Stability against breakup of charges (+2, −1, −1, −1) of masses (1.5, 1.5, 1, 1)

Four point charges move in continuous three-dimensional space, with H = Σ pᵢ²/2mᵢ + Σᵢ<ⱼ qᵢqⱼ/rᵢⱼ and ħ = 1. Particles 1 to 4 have charges +2, −1, −1, −1 and masses 1.5, 1.5, 1, 1. E is the bottom of the spectrum, at zero total momentum, with identical particles symmetric in space. Labels such as 12 name groups of particles. Is there a bound state, and by how much?

All bounds are rounded outwards (lower ones down, upper ones up), with T and the required −V rounded up. Percentages come from the printed numbers and, except the first trial function's, are rounded down.

By the HVZ theorem the continuum starts at the lowest breakup into two fragments. A trial energy proves binding only against lower bounds on those. A fragment with no attraction counts as 0, and a pair with attraction −g/r and ν = 1/mᵢ + 1/mⱼ has −g²/(2ν). Triples are bounded below by a verified local energy (Barta) or by their pairs. Upper bounds come from Gaussians or from their own breakups. Rounded outwards:
12: g = 2, ν = 4/3, energy −1.5
13, 14: g = 2, ν = 5/3, energy −1.2
123, 124: [−1.99508, −1.99071], at least 32% below its pair 12
134: [−1.75135, −1.74829], at least 45% below its pair 13

The breakups, up to symmetry, are:
fragments | their charges | energy
123 + 4 | 0, −1 | [−1.99508, −1.99071]
134 + 2 | 0, −1 | [−1.75135, −1.74829]
12 + 34 | +1, −2 | −1.5
13 + 24 | +1, −2 | −1.2
234 + 1 | −3, +2 | 0
The lowest is 123 + 4.

A first trial function is exp(−Σ aᵢⱼrᵢⱼ²), with a₁₂ = 0.60, a₁₃ = a₁₄ = 0.063 and the rest zero. Its kinetic energy is (3/2)Σaν ≈ (3/2)(0.60 × 4/3 + 2 × 0.063 × 5/3) ≈ 1.515. Each ⟨1/r⟩ is √(8/(πΩ)), where Ω is the pair's resistance in a network of conductances aᵢⱼ: Ω₁₂ = 1.667, Ω₁₃ = Ω₁₄ = 15.87, Ω₂₃ = Ω₂₄ = 17.54, Ω₃₄ = 31.75. The potential energy is −2 × 1.236 − 4 × 0.4006 + 2 × 0.3810 + 0.2832 ≈ −3.029. The total, about −1.514, is 24% short of −1.99508.

Sums of such Gaussians, symmetrized and with every aᵢⱼ locally optimized as a random search adds terms, under a growing cap on their widths, give in ball arithmetic the upper bounds U. Margins are relative, and rounded down.
Gaussians | U | margin below −1.99508 | below −1.99071 (no proof) | seconds
1 | −1.623 | −18.7% | −18.5% | 0.04
3 | −1.919 | −3.82% | −3.61% | 0.1
8 | −2.000 | 0.246% | 0.466% | 0.4
20 | −2.02373 | 1.43% | 1.65% | 1.4
60 | −2.02950 | 1.72% | 1.94% | 3.8
200 | −2.02998 | 1.74% | 1.97% | 18

U first passes −1.99508 with eight Gaussians. The system is bound, by at least 0.0349. A separate splitting of H into triples gives E ≥ −2.1264, so the binding energy is at most 0.136.

In the last trial state (⟨1/r⟩ is rounded so as to raise the energy, and ⟨r⟩ is uncertified):
pairs | qᵢqⱼ | ⟨1/r⟩ | ⟨r⟩ | ⟨r⟩ of the pair alone
12 | −2 | 1.3135 | 1.21 | 1.00
13, 14 | −2 | 0.69786 | 2.69 | 1.25
23, 24 | +1 | 0.50886 | 2.99 | –
34 | +1 | 0.34080 | 4.16 | –
Its potential energy is thus V ≤ −4.0599, and its kinetic energy is found to be T ≤ 1.3171/m₁ + 0.89378/m₂ + 0.27806/m₃ + 0.27806/m₄. For other masses the same state, best dilated, gives E ≤ −V²/(4T). That proves binding if it's below each breakup whose fragments don't have opposite charges, since a 1/r tail binds any that do. For a fragment of three or more, lighter particles keep the lower bound, and ones f times as heavy at worst multiply it by f. For example:
change | T | E ≤ | those breakups ≥ | verdict
m₁ × 0.97 | 2.0572 | −2.0030 | −1.9951 (123 + 4) | bound
m₁ × 1.03 | 2.0045 | −2.0557 | −2.0550 (123 + 4) | bound
m₂ × 0.97 | 2.0485 | −2.0115 | −1.9951 (123 + 4) | bound
m₂ × 1.03 | 2.0127 | −2.0473 | −2.0550 (123 + 4) | undecided
m₃ × 0.97 | 2.0387 | −2.0212 | −1.9951 (123 + 4) | bound
m₃ × 1.03 | 2.0220 | −2.0379 | −2.0550 (123 + 4) | undecided
m₃ and m₄ × 0.97 | 2.0473 | −2.0127 | −1.9951 (123 + 4) | bound
m₃ and m₄ × 1.03 | 2.0139 | −2.0461 | −2.0550 (123 + 4) | undecided
At the original masses it's enough that −V ≥ 4.0251 > √(4 × 2.0301 × 1.99508). The repulsions add up to at most 1.359 and can only raise thresholds, so they could all be 2.5% stronger.

Suppose that only one level of the trial state's symmetry lay below ρ = −1.99508, which isn't proved. With the state's variance of 0.111 and ρ − U ≥ 0.0349, Temple's inequality would give E ≥ −2.029981 − 0.111/0.0349 ≥ −5.22, no better than −2.1264. A further calculation, which weights the residual by the inverse kinetic energy (Lehmann and Goerisch), would give −2.03148. Without the hypothesis, this shows only that some level lies between that value and ρ.